The kinetic energy of HNCl⁺ from density matrices under an energy cap

HNCl⁺ lies in the yz plane, with z pointing from N to Cl and H on the +y side. It has N–H = 1.05 Å, N–Cl = 1.57 Å and ∠HNCl = 109°. Ĥ is the Coulomb Hamiltonian of 10 electrons (14 more are frozen) in 8 orbitals: 7a′² 8a′² 9a′² 2a″² 10a′² of Hartree–Fock (RHF) in cc-pVDZ, and the 3 virtual combinations closest to the STO-3G space. Its rounded integrals define a finite-basis problem, not the continuum one. Energies are in mEh, with totals counted from E(RHF) = −514.064 Eh. The Fock levels are 7a′ −1307 (49% on Cl), 8a′ −1025 (49% on N), 9a′ −923 (58% on N), 2a″ −852 (75% on Cl), 10a′ −759 (70% on Cl), 3a″ −275 (75% on N), 11a′ 18 (53% on Cl) and 12a′ 197 (62% on H). Percentages are uncertified weights of orbitals on atoms and, below, of vectors in excitations i → a of the RHF determinant (only the largest are listed).

ψ is the lowest of 616 ¹A′ states (in Cs), and A is the kinetic energy, ½Σp² over the 10 active electrons (in Eh). Operators are projected on these states. Enclose ⟨A⟩ in ψ by semidefinite programs over the 616 elements of the one- and two-electron density matrices, given the electron number N, the spin S and an upper bound U on the energy. Bounds are rounded outwards. Widths are taken from the printed bounds; other table entries, intermediate steps and diagnostics use unrounded values.

The one-electron matrix of A has the rounded eigenvalues 1.06, 1.85, 2.02, 2.52, 2.84, 2.86, 3.12, 4.36. Filling the unrounded ones from either end with 5 pairs gives A₋ = 20.5 ≤ A ≤ A₊ = 31.4. Shell by shell, RHF gives 2×2.735 (7a′) + 2×2.017 (8a′) + 2×2.197 (9a′) + 2×2.084 (2a″) + 2×2.499 (10a′) ≈ 23.06. Every state has ⟨O†O⟩ ≥ 0 for O ~ aa (D), a†a† (Q) and a†a (G), and ⟨O†O + OO†⟩ ≥ 0 for aaa (T1). For O ~ a†a that keep its spin and spatial symmetry, the eigenstate ψ also obeys 16 Brillouin equations ⟨[Ĥ, O]⟩ = 0 (B) and, being the lowest, stability, ⟨[O†, [Ĥ, O]]⟩ ≥ 0 (St). So ⟨A⟩ lies between the extremes of A over all density matrices that pass these tests and have ⟨Ĥ⟩ ≤ U; no gap is needed. With U = −89.44, from full CI, verified dual solutions give these intervals, whose widths are in units of 0.0682, the distance from RHF's 23.0634 to the uncertified true 23.1316:
conditions | largest block | seconds | energy ≥ | ⟨A⟩ | width
D and occupations ≤ 2 | 24 | 0.45 | −5493 | [20.5, 31.4] | 160
DQ | 24 | 0.57 | −509 | [21.7, 26.9] | 76
DQG | 40 | 1.7 | −102 | [22.76, 23.57] | 12
DQG + B | 40 | 1.7 | −102 | [23.03, 23.33] | 4.4
DQG + T1 | 94 | 7.4 | −95.5 | [22.86, 23.44] | 8.5
DQG + T1 + B | 94 | 7.3 | −95.5 | [23.05, 23.27] | 3.2

B removes 63% of the DQG width. It cannot raise the energy bound, since the relaxed set is closed under orbital rotations. T1 takes the distance from that bound to U from 12.56 to 6.06, for which a square-root law predicts a width of 0.81×√(6.06/12.56) ≈ 0.56; it is 0.58. Keeping occupations between 0 and 2, DQG + B gives [23.02, 23.38] without D, [22.98, 23.82] without Q and [22.7, 26.6] without G.

On states of this N and S, with the squares O†O sorted by O's spin, the DQG certificates read, with rounded multipliers, A − 22.76 ⪰ 0.0155(U − Ĥ) + squares, whose mean in ψ includes 60% from singlet G, 21% from triplet G and 9.8% from singlet Q; and 23.57 − A ⪰ 0.0176(U − Ĥ) + squares, whose mean in ψ includes 54% from singlet G, 17% from triplet G and 16% from singlet Q. DQG's extreme one-electron density matrices (uncertified) differ most in:
element | of A | at the minimum | in ψ | at the maximum
7a′–11a′ | 0.65 | −0.043 | 0.033 | 0.113
9a′–11a′ | 0.32 | 0.019 | 0.078 | 0.142
8a′–12a′ | 0.52 | −0.097 | −0.032 | 0.023
7a′–12a′ | 0.56 | −0.072 | −0.014 | 0.039
The minimum has |⟨[Ĥ, O]⟩| = 160 for the rotation of 7a′ into 11a′, and a violated doublet T1 condition, led by a(8a′) a(9a′) a(12a′). The maximum has |⟨[Ĥ, O]⟩| = 160 for the rotation of 7a′ into 11a′, and a violated doublet T1 condition, led by a(8a′) a(9a′) a(12a′).

Looser caps give these intervals, beside the extremes over genuine states under the same cap:
cap U | all ¹A′ states (uncertified) | DQG | DQG + B | DQG + B + St
none | – | [20.5, 31.4] | [22.3, 29.9] | [22.8, 27.7]
0 (RHF) | [22.1, 24.3] | [22.1, 24.5] | [22.91, 23.87] | [22.92, 23.87]
−82.4 (CISD) | [22.83, 23.45] | [22.6, 23.7] | [23.01, 23.39] | [23.01, 23.39]
−89.44 (full CI) | [23.124, 23.139] | [22.76, 23.57] | [23.03, 23.33] | [23.03, 23.33]

Under the RHF and CISD caps, DQG + B gives a narrower interval than perfect knowledge of which density matrices belong to states would. With no cap, B and St leave 45% of DQG's interval, and B alone 70%. Every interval contains the RHF value, 23.063, so the direction of the correlation shift is not decided.